Casimir bounds for spins 1 on a tube of 4 stacked squares

All 16 sites have spin s = 1. H = Σ J Sᵢ·Sⱼ over 28 bonds:
J = 4 on 5–9, 6–10, 7–11, 8–12
J = 3 on 1–5, 2–6, 3–7, 4–8, 9–13, 10–14, 11–15, 12–16
J = 2 on 5–6, 5–8, 6–7, 7–8, 9–10, 9–12, 10–11, 11–12
J = 1 on 1–2, 1–4, 2–3, 3–4, 13–14, 13–16, 14–15, 15–16
Bound E₀, the lowest of its 4.3×10⁷ energies, by splitting H into solvable pieces.

Bounds, including those in the coupled state's steps, are rounded outwards (lower ones down, upper ones up). Gaps, the slack and its shares come from the printed numbers.

If H is a sum of pieces, E₀ is at least the sum of their lowest eigenvalues. S(A) sums the spins on the sites A, so S(A)² = Σ s(s+1) + 2Σ Sᵢ·Sⱼ. Two such spins of sizes a and b, coupled to c (written a ⊗ b → c), have S(A)·S(B) = [c(c+1) − a(a+1) − b(b+1)]/2. Images are under the 16 symmetries generated by (2 4)(6 8)(10 12)(14 16), (1 2)(3 4)(5 6)(7 8)(9 10)(11 12)(13 14)(15 16) and (1 13)(2 14)(3 15)(4 16)(5 9)(6 10)(7 11)(8 12).

Minimizing each bond, E₀ ≥ −8×1×(1 + 1) − 8×3×1×(1 + 1) − 8×2×1×(1 + 1) − 4×4×1×(1 + 1) = −128. That would need S₅·S(1,6,8,9) = −4×2 = −8, below its minimum −5.

A star is a site with some of its neighbours. A linear program shares the couplings among stars:
  S₅·S(1,6,9) ≥ −1×(3 + 1) = −4 [16 images]
  0.5 S₁·S(2,5) ≥ −0.5×1×(2 + 1) = −1.5 [16 images]
Pairs in several pieces get their full J: 2×0.5 = 1 on 1–2; 2×1 + 2×0.5 = 3 on 1–5; 2×1 = 2 on 5–6; 4×1 = 4 on 5–9 (and pairs equivalent by symmetry). So E₀ ≥ −16×4 − 16×1.5 = −88. Bicliques such as S(1,3)·S(2,4) gain nothing.

Any state's mean energy bounds E₀ from above. A collinear state with 2, 4, 5, 7, 10, 12, 13, 15 down satisfies every bond and gives −4×4 − 8×3 − 8×2 − 8×1 = −64. In a coupled state Sᵢ acts as gᵢS(A) (projection theorem), with g = 1 at first. Joining A to B adds the energy K times the product S(A)·S(B), where K = Σ J gᵢgⱼ over the bonds between them:
  Align S(1,3,9,14,16) to 5: g = 1/5.
  Align S(2,5,7,10) to 4: g = 1/4.
  S(2,5,7,10) with S₆, 4 ⊗ 1 → 3: product (12 − 20 − 2)/2 = −5, K = 3×(1/4) + 2×2×(1/4) + 4×(1/4) = 2.75, energy −13.75; g scales by (20 − 5)/12 = 5/4 and −1/4.
  S(2,5,6,7,10) with S₁₂, 3 ⊗ 1 → 4: product (20 − 12 − 2)/2 = 3, K = 0, energy 0; g scales by (12 + 3)/20 = 3/4 and 1/4.
  S(1,3,9,14,16) with S₁₃, 5 ⊗ 1 → 4: product (20 − 30 − 2)/2 = −6, K = 3×(1/5) + 2×1×(1/5) = 1, energy −6; g scales by (30 − 6)/20 = 6/5 and −1/5.
  S(1,3,9,13,14,16) with S₁₁, 4 ⊗ 1 → 5: product (30 − 20 − 2)/2 = 4, K = 0, energy 0; g scales by (20 + 4)/30 = 4/5 and 1/5.
  S(2,5,6,7,10,12) with S₄, 4 ⊗ 1 → 5: product (30 − 20 − 2)/2 = 4, K = 0, energy 0; g scales by (20 + 4)/30 = 4/5 and 1/5.
  S(1,3,9,11,13,14,16) with S₁₅, 5 ⊗ 1 → 4: product (20 − 30 − 2)/2 = −6, K = 3×(1/5) + 2×1×(24/125) = 0.984, energy −5.904; g scales by (30 − 6)/20 = 6/5 and −1/5.
  S(1,3,9,11,13,14,15,16) with S₈, 4 ⊗ 1 → 5: product (30 − 20 − 2)/2 = 4, K = 0, energy 0; g scales by (20 + 4)/30 = 4/5 and 1/5.
  S(1,3,8,9,11,13,14,15,16) with S(2,4,5,6,7,10,12), 5 ⊗ 5 → 0: product (0 − 30 − 30)/2 = −30, K = 1.568368, energy < −47.0510.
So E₀ ≤ −13.75 − 6 − 5.904 − 47.0510 = −72.705, with S = 0.

method | certified E₀ | relative gap to −78.764
28 bonds | ≥ −128.000 | 63%
+ 120 stars | ≥ −88.000 | 12%
+ 16 bicliques | ≥ −88.000 | 12%
+ mixtures of S(A)², S(B)², S(A)·S(B) on pairs, ≤ 6 connected sites, stars or bicliques (0.1 s) | ≥ −88.000 | 12%
SDP, ⟨O†O⟩ ≥ 0 for O linear in the spins (16 moments, <0.1 s) | ≥ −128.001 | 63%
SDP, O quadratic (594 moments, 1 s) | ≥ −79.297 | 0.68%
collinear | ≤ −64.000 | 19%
coupled | ≤ −72.705 | 7.7%
matrix-product state (80 multiplets kept, S = 0, 2 s) | ≤ −78.764 | 0

Uncertified ⟨Sᵢ·Sⱼ⟩, averaged over images, in the matrix-product state (coupled state in brackets): −1.175 (−1.124) on 1–2, −1.366 (−1.133) on 1–5, −1.012 (−1.141) on 5–6, −1.275 (−1.142) on 5–9. The last split's slack, −78.764 + 88 = 9.236, divides among its pieces by how far their means in that state (from unrounded correlations) exceed their minima:
piece | mean | minimum | share with images
S₅·S(1,6,9) | −3.652 | −4 | 60%
0.5 S₁·S(2,5) | −1.27 | −1.5 | 40%